Counting the bound states of a Hulthén potential with exponential terms

(a) A particle in three dimensions has H = −∇² + V with V = −4/(e^r − 1) + 2e^(−r) − e^(−2r) (ħ²/2m = 1). How many levels E₀ < E₁ < … lie below the continuum among s states? Also enclose the highest of them.
(b) As in (a), with V = −4/(e^r − 1) + 4e^(−r) − e^(−2r).

Bounds are rounded outwards (lower ones down, upper ones up). Gaps and percentages come from the rounded numbers as printed.

(a) All levels below are those among s states. On u = rψ, with u(0) = 0, H acts as −u″ + Vu. Put z = 1 − e^(−r) ∈ (0, 1), so that z′ = 1 − z and V = −4/z + 5 − z². The continuum starts at 0, which is also the min–max value of any level that doesn't exist.

The Hulthén potential V₀ = −4/z has levels eₙ = −(4 + (n + 1)²)²/(2n + 2)² while (n + 1)² < 4, and a continuum from −4. Since
  V − V₀ − 4 = 1 − z² ≥ 0
min–max gives E₁ ≥ −4 + 4 = 0. So there is at most one level among s states.

The state u = z e^(−ar) has ⟨zⁿ⁺¹⟩/⟨zⁿ⟩ = (n + 3)/(2a + n + 3), and kinetic energy a(a + 1). So ⟨H⟩ = a(a + 1) − 4(a + 1) + 5 − 6/((a + 2)(2a + 3)), which has a minimum near a = 1.40, and a = 3/2 gives E₀ ≤ 15/4 − 10 + 5 − 2/7 = −43/28 < −1.535. That is below 0, so the count among s states is exactly one.

For real W(r), integrating ‖u′ + Wu‖² by parts gives H = A†A + U, with A = d/dr + W and U = V + W′ − W² (it is enough to treat u that vanish near r = 0). As A†A ≥ 0, E₀ ≥ inf U, and a number lies under U if the difference can be written with no negative term. With W = a/z + b, U = −(a² + a)/z² + (−2ab + a − 4)/z + 5 − b² − z², and inf U is largest near a = −0.946 and b = 2.33. For W = 23/10 − 9/(10z),
  W′ = 9/(10z²) − 9/(10z) and W² = 81/(100z²) − 207/(50z) + 529/100
  U = 9/(100z²) − 19/(25z) − 29/100 − z²
  z²(U + 49/25) = 9/100 − 19z/25 + 167z²/100 − z⁴ = (1 − z)[(z − 1/4)²(551/400 + z) + (49/400)(z − 5/28)²] ≥ 0
so E₀ ≥ −49/25 = −1.96.

So −1.960 ≤ E₀ ≤ −1.535, a gap of 27% of its binding energy. Numerically (uncertified) E₀ ≈ −1.5468. On the same scale the lower bound misses it by 27%, and the upper by 0.76%.

(b) Put z = 1 − e^(−r) ∈ (0, 1), so that z′ = 1 − z and V = −4/z + 7 − 2z − z².

The Hulthén potential V₀ = −4/z has levels eₙ = −(4 + (n + 1)²)²/(2n + 2)² while (n + 1)² < 4, and a continuum from −4. Since
  V − V₀ − 4 = 3 − 2z − z² = (1 − z)(3 + z) ≥ 0
min–max gives E₁ ≥ −4 + 4 = 0. So there is at most one level among s states.

Take u = (1 − 5z/6)φ with φ = z e^(−r/2), so that u′/φ = 1/z − 19/6 + 25z/12. Averaging over the normalized φ², ⟨zⁿ⁺¹⟩/⟨zⁿ⟩ = (n + 3)/(n + 4), so ⟨1/z²⟩ = 3, ⟨1/z⟩ = 3/2, ⟨z⟩ = 3/4, ⟨z²⟩ = 3/5, ⟨z³⟩ = 1/2 and ⟨z⁴⟩ = 3/7. Then
  norm = ⟨1 − 5z/3 + 25z²/36⟩ = 1 − 5/4 + 5/12 = 1/6
  kinetic = ⟨1/z² − 19/(3z) + 511/36 − 475z/36 + 625z²/144⟩ = 3 − 19/2 + 511/36 − 475/48 + 125/48 = 29/72
  potential = ⟨−4/z + 41/3 − 148z/9 + 259z²/36 + 5z³/18 − 25z⁴/36⟩ = −6 + 41/3 − 37/3 + 259/60 + 5/36 − 25/84 = −641/1260
and E₀ ≤ (29/72 − 641/1260)/(1/6) = −89/140 < −0.6357. That is below 0, so the count among s states is exactly one.

With W = a/z + b + kz², U = −(a² + a)/z² + (−2ab + a − 4)/z + 7 − b² + (−2ak + 2k − 2)z − (2bk + 2k + 1)z² − k²z⁴, and inf U is largest near a = −0.976, b = 2.35 and k = −0.620. For W = −29/(30z) + 7/3 − 3z²/5,
  W′ = 29/(30z²) − 29/(30z) − 6z/5 + 6z²/5 and W² = 841/(900z²) − 203/(45z) + 49/9 + 29z/25 − 14z²/5 + 9z⁴/25
  U = 29/(900z²) − 41/(90z) + 14/9 − 109z/25 + 3z² − 9z⁴/25
  z²(U + 53/75) = 29/900 − 41z/90 + 509z²/225 − 109z³/25 + 3z⁴ − 9z⁶/25 = (z − 2/3)²[(z − 1/6)²[(1 − z)(24/25 + 9z/25) + 137/100] + 1/1200 + z/150] + (1/36)(z − 1/3)² ≥ 0
so E₀ ≥ −53/75 > −0.7067.

So −0.7067 ≤ E₀ ≤ −0.6357, a gap of 11% of its binding energy. Numerically (uncertified) E₀ ≈ −0.63918. On the same scale the lower bound misses it by 11%, and the upper by 0.54%.